Exactly solvable pieces for the mixed-spin (3/2, 1/2) Heisenberg model on a bond-depleted triangular lattice, J = (1, 1/4, 2/3)

Spins 3/2 (A sites) and 1/2 (B sites) sit on an infinite triangular lattice with 1/4 of its bonds removed. Its 2D cell has four sites (A1, A2, B1, B2), and B1(0,−1) is B1 shifted by (0,−1) cells. Each cell's nine bonds form three symmetry classes:
class 1, J₁ = 1: A1–A2 (making dimers)
class 2, J₂ = 1/4: A1–B1, A1–B2, A2–B1, A2–B2 (making squares)
class 3, J₃ = 2/3: A1–B1(0,−1), A1–B2(−1,1), A2–B1(1,−1), A2–B2(0,1) (making squares)
H = Σ J Sᵢ·Sⱼ counts each bond once, with ħ = 1. Bound the ground-state energy per site, e.

Decimal bounds are rounded outwards (lower ones down, upper ones up). Gaps and percentages come from the printed numbers.

Let cₖ be the mean of ⟨S·S⟩ over class k. The classes have 1/4, 1 and 1 bonds per site, so e = (1/4)c₁ + (1/4)c₂ + (2/3)c₃. An operator inequality on a small piece, averaged over its symmetry copies, constrains c₁, c₂ and c₃ in any state. Minimizing e under such constraints gives a lower bound. A piece's sites are numbered as listed, and a sum of spins shares its letter with its quantum number.

Single bonds allow −15/4 ≤ c₁ ≤ 9/4 for spins 3/2 and 3/2 and −5/4 ≤ c₂, c₃ ≤ 3/4 for spins 1/2 and 3/2, so e ≥ −25/12, with the optimum c = (−15/4, −5/4, −5/4).

Stars.
(a) On the three-arm star {A1, B1(0,−1), B2(−1,1), A2}, K = S₂+S₃+S₄ and T = S₁+K give S₁·K = (1/2)T(T+1) − (1/2)K(K+1) − 15/8, with minimum −21/4 at (K, T) = (5/2, 1) (next −15/4 at (3/2, 0), then −13/4 at (5/2, 2)). Its bonds 1–4 (class 1) and 1–2, 1–3 (class 3) give c₁ + 2c₃ ≥ −21/4, which the last optimum's −25/4 violates.
(b) On the four-arm star {B1, A1, A2, A1(0,1), A2(−1,1)}, K = S₂+S₃+S₄+S₅ and T = S₁+K give S₁·K = (1/2)T(T+1) − (1/2)K(K+1) − 3/8, with minimum −7/2 at (K, T) = (6, 11/2) (next −3 at (5, 9/2), then −5/2 at (4, 7/2)). Its bonds 1–2, 1–3 (class 2) and 1–4, 1–5 (class 3) give 2c₂ + 2c₃ ≥ −7/2, which the last optimum's −5 violates.
(c) On the four-arm star {A1, B1, B1(0,−1), B2(−1,1), A2}, K = S₂+S₃+S₄+S₅ and T = S₁+K give S₁·K = (1/2)T(T+1) − (1/2)K(K+1) − 15/8, with minimum −6 at (K, T) = (3, 3/2) (next −9/2 at (2, 1/2), then −7/2 at (3, 5/2)). Its bonds 1–5 (class 1), 1–2 (class 2) and 1–3, 1–4 (class 3) give c₁ + c₂ + 2c₃ ≥ −6, which the last optimum's −15/2 violates.
By (a), (b) and (c), e = (1/6)(c₁ + 2c₃) + (1/12)(2c₂ + 2c₃) + (1/12)(c₁ + c₂ + 2c₃) ≥ −7/8 − 7/24 − 1/2 = −5/3, now at c = (−13/4, −3/4, −1).

Simplices.
(d) On the triangle {B1, A1, A2}, T = S₁+S₂+S₃ gives S₁·S₂ + S₁·S₃ + S₂·S₃ = (1/2)T(T+1) − 33/8, with minimum −15/4 at T = 1/2 (next −9/4 at 3/2, then 1/4 at 5/2). Its bonds 2–3 (class 1) and 1–2, 1–3 (class 2) give c₁ + 2c₂ ≥ −15/4, which the last optimum's −19/4 violates.
The new optimum also rests on a piece of an earlier kind.
(e) On the two-arm star {B1, A1(0,1), A2(−1,1)}, K = S₂+S₃ and T = S₁+K give S₁·K = (1/2)T(T+1) − (1/2)K(K+1) − 3/8, with minimum −2 at (K, T) = (3, 5/2) (next −3/2 at (2, 3/2), then −1 at (1, 1/2)). Its two bonds of class 3 give 2c₃ ≥ −2, which the last optimum's −2 just meets.
By (e), (a) and (d), e = (5/24)(2c₃) + (1/8)(c₁ + 2c₃) + (1/8)(c₁ + 2c₂) ≥ −5/12 − 21/32 − 15/32 = −37/24, now at c = (−13/4, −1/4, −1).

Complete multipartite pieces gain nothing, as c = (−13/4, −1/4, −1) still satisfies all 3 inequalities kept for these pieces, which aren't listed here.

Pieces with weighted inner bonds.
(f) On the 5-site piece {A1, B1(0,−1), B2(−1,1), B1, A2}, K = S₄+S₅, L = S₂+S₃+K and T = S₁+L give 4S₁·L + 3S₄·S₅ = 2T(T+1) − 2L(L+1) + (3/2)K(K+1) − 57/4, with minimum −87/4 at (K, L, T) = (1, 2, 1/2) and (2, 3, 3/2) (next −63/4 at (1, 2, 3/2) and (2, 2, 1/2)). Its bonds 1–5 (class 1), 1–4, 4–5 (class 2) and 1–2, 1–3 (class 3), counted with their weights, give 4c₁ + 7c₂ + 8c₃ ≥ −87/4, which the last optimum's −91/4 violates.
By (e), (a) and (f), e = (1/12)(2c₃) + (3/28)(c₁ + 2c₃) + (1/28)(4c₁ + 7c₂ + 8c₃) ≥ −1/6 − 9/16 − 87/112 = −253/168, now at c = (−13/4, −3/28, −1).

Trial states give upper bounds.
Point the spins in a plane, with A1 at 0°, A2 at 165°, B1 at 255°, B2 at 270°, and turn them by 165° and 75° per cell along the two axes. Then c₁ = (9/4)cos 165°, c₂ = (3/8)cos 90° + (3/8)cos 105° and c₃ = (3/4)cos 180°, so e ≤ −1.0675.
Put A2 and B1 down and A1 and B2 up, reversing with each step along the first axis. Then 1 of 1, 2 of 4 and 4 of 4 bonds are antiparallel, so c = (−9/4, 0, −3/4) and e ≤ −17/16 = −1.0625.
On each antiparallel bond of class 1 or 3, with i up and j down, now apply exp(−2iθ SˣᵢSʸⱼ), and write s = sin θ, u = cos θ. These gates commute, and a partner of spin S shortens a site's mean spin by u^(2S). Summing 2S over a site's partners gives m = 5 (A1, A2) and 6 (B1, B2). With g = uᵐ⁻¹, a gated bond's ⟨S·S⟩ is multiplied by gᵢgⱼ + s(gᵢ + gⱼ), and any other's by u^(2S) for each partner that its ends don't share:
  c₁ = −(9/4)u⁸ − (9/2)su⁴
  c₂ = 0
  c₃ = −(3/4)u⁹ − (3/4)su⁴ − (3/4)su⁵
At s = 0.2, c ≈ (−2.7405, 0, −0.8978) and e ≤ −1.2836.
Or isolate the bond {A1, A2}, repeated in every cell, and leave the other two spins unpolarized. Rotation-averaged ground states make all other bonds vanish. So e ≤ (−15/4)/4 = −15/16 = −0.9375.

Each row keeps the pieces above it, except in the last column. Gaps run from the exact fractions above to the −1.2836 of the gated state, relative to its magnitude.
pieces added | inequalities kept for these pieces (the strongest for each left side) | e ≥ | gap | e ≥ from these and single bonds
single bonds | 6 | −2.0834 | 62% | −2.0834
stars | 13 | −1.6667 | 30% | −1.6667
simplices | 1 | −1.5417 | 20% | −1.7709
complete multipartite pieces | 3 | −1.5417 | 20% | −1.8542
pieces with weighted inner bonds | 40 | −1.5060 | 17% | −1.5943
The last column also rests on:
  4c₂ ≥ −4, from equal weights on the square {B1, B2, A1, A2} (opposite corners first)
  4c₃ ≥ −4, from equal weights on the square {B1(0,−1), B2(−1,1), A1, A2(−1,0)} (opposite corners first)
  c₁ − 4c₂ ≥ −15/4, from weights 1 (2–3) and −2 (1–2, 1–3) on the triangle {B1, A1, A2}
  for simplices, e = (1/8)c₁ + (2/3)c₃ + (1/8)(c₁ + 2c₂) ≥ −15/32 − 5/6 − 15/32 = −85/48
  for complete multipartite pieces, e = (1/4)c₁ + (1/16)(4c₂) + (1/6)(4c₃) ≥ −15/16 − 1/4 − 2/3 = −89/48
  for pieces with weighted inner bonds, e = (16/69)c₃ + (3/92)(c₁ − 4c₂) + (5/92)(4c₁ + 7c₂ + 8c₃) ≥ −20/69 − 45/368 − 435/368 = −110/69
Of the inequalities kept in all rows together, 48 aren't printed above, as no bound in the table needs them.

So −1.5060 ≤ e ≤ −1.2836. The gated state leaves slack 0.2044 in (e), 0.7139 in (a) and 3.6056 in (f). Multiplied by 1/12, 3/28 and 1/28, that is 8%, 34% and 58% of the gap of 0.2224. With e ≤ −1.2836, single bonds and the lettered inequalities force c₁ ≤ −1.717; c₂ ≥ −0.896; −1.000 ≤ c₃ ≤ −0.519.

Varying J₂ alone also uses:
  c₁ + 8c₂ ≥ −27/4, from weights 4 (1–2, 1–3) and 1 (2–3) on the triangle {B1, A1, A2}
  c₁ + 8c₂ + 4c₃ ≥ −39/4, from weights 4 (1–2, 1–3, 1–4) and 1 (3–4) on the tailed triangle {B1, A1(0,1), A1, A2}
  c₁ + 4c₂ + 4c₃ ≥ −31/4, from weights 2 (1–2, 1–3, 1–4, 1–5) and 1 (4–5) on the 5-site piece {B1, A1(0,1), A2(−1,1), A1, A2}
The bound is then a broken line:
J₂ | optimal c | e ≥
0 to 7/16 | (−13/4, −3/28, −1) | −71/48 − (3/28)J₂
7/16 to 5/8 | (−115/36, −5/36, −1) | −211/144 − (5/36)J₂
5/8 to 5/6 | (−13/4, −1/4, −7/8) | −67/48 − (1/4)J₂
5/6 to 2 | (−11/4, −1/2, −3/4) | −19/16 − (1/2)J₂